Three lower bounds compared for a Coulomb-plus-quadratic potential in three dimensions

(a) A particle in three dimensions has H = −∇² + V with V = 2r² − 1/r (ħ²/2m = 1). E₀ is its lowest energy. Bound E₀ by a solvable potential, by a factorization and by Temple's inequality.
(b) E₀ is its lowest energy with angular momentum ℓ = 1. The rest is as in (a).

Bounds are rounded outwards (lower ones down, upper ones up), and energy variances are rounded up. Gaps, percentages and ratios of misses come from the rounded numbers as printed.

(a) The ground state has no node, so work among radial states. Here ∇²ψ = ψ″ + 2ψ′/r, with weight r².

The isotonic potential V₀ = 49r²/25 − 21/(100r²) has levels eₙ = (7/5)(4n + 12/5). Since
  r²(V − V₀ + 6/5) = r⁴/25 + 6r²/5 − r + 21/100 = (25/21)(r − 21/50)² + r⁴/25 + r²/105 ≥ 0
min–max gives E₀ ≥ 84/25 − 6/5 = 54/25.

For real W(r), integrating ‖ψ′ + Wψ‖² by parts gives H = A†A + U, with A = d/dr + W and U = V + div W − W², where div W = W′ + 2W/r (it is enough to treat ψ that vanish near r = 0). As A†A ≥ 0, E₀ ≥ inf U, and a number lies under U if the difference can be written with no negative term. With W = br + a, U = (2 − b²)r² − 2abr + 3b − a² + (2a − 1)/r, and inf U is largest near a = 0.500 and b = 1.17. For W = 6r/5 + 1/2,
  div W = 18/5 + 1/r and W² = 36r²/25 + 6r/5 + 1/4
  U = 14r²/25 − 6r/5 + 67/20
  U − 379/140 = 14r²/25 − 6r/5 + 9/14 = (14/25)(r − 15/14)² ≥ 0
so E₀ ≥ 379/140 > 2.707.

Let E₁ be the next level in this sector. With the same comparison to V₀ = 49r²/25 − 21/(100r²), min–max gives E₁ ≥ 224/25 − 6/5 = 194/25 > 15/2. If E₁ ≥ ρ, then (H − E₀)(H − ρ) ≥ 0, so a state of mean energy η < ρ and variance σ² gives Temple's bounds η − σ²/(ρ − η) ≤ E₀ ≤ η.

For ψ = (1 + 5r/2)φ with φ = e^(−5r/2), (H − 3)ψ = (5r³ + 2r² − 185r/8 + 53/4 − 1/r)φ. Averaging over the normalized φ², ⟨rⁿ⁺¹⟩/⟨rⁿ⟩ = (n + 3)/5, so ⟨1/r²⟩ = 25/2, ⟨1/r⟩ = 5/2, ⟨r⟩ = 3/5, ⟨r²⟩ = 12/25, ⟨r³⟩ = 12/25, ⟨r⁴⟩ = 72/125, ⟨r⁵⟩ = 504/625 and ⟨r⁶⟩ = 4032/3125. Then
  ‖ψ‖² = ⟨25r²/4 + 5r + 1⟩ = 3 + 3 + 1 = 7
  (ψ, (H − 3)ψ) = ⟨25r⁴/2 + 10r³ − 893r²/16 + 10r + 43/4 − 1/r⟩ = 36/5 + 24/5 − 2679/100 + 6 + 43/4 − 5/2 = −27/50
  ‖(H − 3)ψ‖² = ⟨25r⁶ + 20r⁵ − 909r⁴/4 + 40r³ + 36977r²/64 − 9869r/16 + 3549/16 − 53/(2r) + 1/r²⟩ = 4032/125 + 2016/125 − 16362/125 + 96/5 + 110931/400 − 29607/80 + 3549/16 − 265/4 + 25/2 = 23981/2000
so η = 3 + (−27/50)/7 = 1023/350 and σ² = (23981/2000)/7 − (27/350)² < 1.71. Thus E₀ ≥ 1023/350 − 1.71/(15/2 − 1023/350) > 2.549.

So 2.707 ≤ E₀ ≤ 2.923, a gap of 8.5% of the kinetic energy (2.55). Numerically (uncertified) E₀ ≈ 2.8158. On the same scale the lower bounds 2.160, 2.707 and 2.549 miss it by 26%, 4.3% and 10%, and the upper by 4.2%. Here the factorization comes 0.2668/0.1088 ≈ 2.5 times closer than Temple's inequality.

(b) Writing ψ = rYf(r), with Y a spherical harmonic, makes f a radial function in 5 dimensions, with ∇²f = f″ + 4f′/r and weight r⁴.

The isotonic potential V₀ = 19881r²/10000 − 4811/(10000r²) has levels eₙ = (141/100)(4n + 233/50). Since
  r²(V − V₀ + 13/25) = 119r⁴/10000 + 13r²/25 − r + 4811/10000 = (2500/4811)(r − 4811/5000)² + 119r⁴/10000 + 43r²/120275 ≥ 0
min–max gives E₀ ≥ 32853/5000 − 13/25 = 30253/5000.

For real W(r), integrating ‖f′ + Wf‖² by parts gives H = A†A + U, with A = d/dr + W and U = V + div W − W², where div W = W′ + 4W/r (it is enough to treat f that vanish near r = 0). With W = br + a, U = (2 − b²)r² − 2abr + 5b − a² + (4a − 1)/r, and inf U is largest near a = 0.250 and b = 1.32. For W = 21r/16 + 1/4,
  div W = 105/16 + 1/r and W² = 441r²/256 + 21r/32 + 1/16
  U = 71r²/256 − 21r/32 + 13/2
  U − 6943/1136 = 71r²/256 − 21r/32 + 441/1136 = (71/256)(r − 84/71)² ≥ 0
so E₀ ≥ 6943/1136 > 6.11.

The isotonic potential V₀ = 49r²/25 − 14/(25r²) has levels eₙ = (7/5)(4n + 23/5). Since
  r²(V − V₀ + 1/2) = r⁴/25 + r²/2 − r + 14/25 = (25/56)(r − 28/25)² + r⁴/25 + 3r²/56 ≥ 0
min–max gives E₁ ≥ 301/25 − 1/2 = 577/50 > 23/2.

For f = (1 + 6r)φ with φ = e^(−3r), (H − 6)f = (12r³ + 2r² − 90r + 87 − 13/r)φ. Averaging over the normalized φ², ⟨rⁿ⁺¹⟩/⟨rⁿ⟩ = (n + 5)/6, so ⟨1/r²⟩ = 3, ⟨1/r⟩ = 3/2, ⟨r⟩ = 5/6, ⟨r²⟩ = 5/6, ⟨r³⟩ = 35/36, ⟨r⁴⟩ = 35/27, ⟨r⁵⟩ = 35/18 and ⟨r⁶⟩ = 175/54. Then
  ‖f‖² = ⟨36r² + 12r + 1⟩ = 30 + 10 + 1 = 41
  (f, (H − 6)f) = ⟨72r⁴ + 24r³ − 538r² + 432r + 9 − 13/r⟩ = 280/3 + 70/3 − 1345/3 + 360 + 9 − 39/2 = 107/6
  ‖(H − 6)f‖² = ⟨144r⁶ + 48r⁵ − 2156r⁴ + 1728r³ + 8136r² − 15712r + 9909 − 2262/r + 169/r²⟩ = 1400/3 + 280/3 − 75460/27 + 1680 + 6780 − 39280/3 + 9909 − 3393 + 507 = 4181/27
so η = 6 + (107/6)/41 = 1583/246 and σ² = (4181/27)/41 − (107/246)² < 3.59. Thus E₀ ≥ 1583/246 − 3.59/(23/2 − 1583/246) > 5.72.

So 6.11 ≤ E₀ ≤ 6.44, a gap of 8.7% of the kinetic energy (3.78). Numerically (uncertified) E₀ ≈ 6.158. On the same scale the lower bounds 6.05, 6.11 and 5.72 miss it by 2.9%, 1.3% and 12%, and the upper by 7.5%. Here the factorization comes 0.108/0.048 ≈ 2.3 times closer than the solvable potential.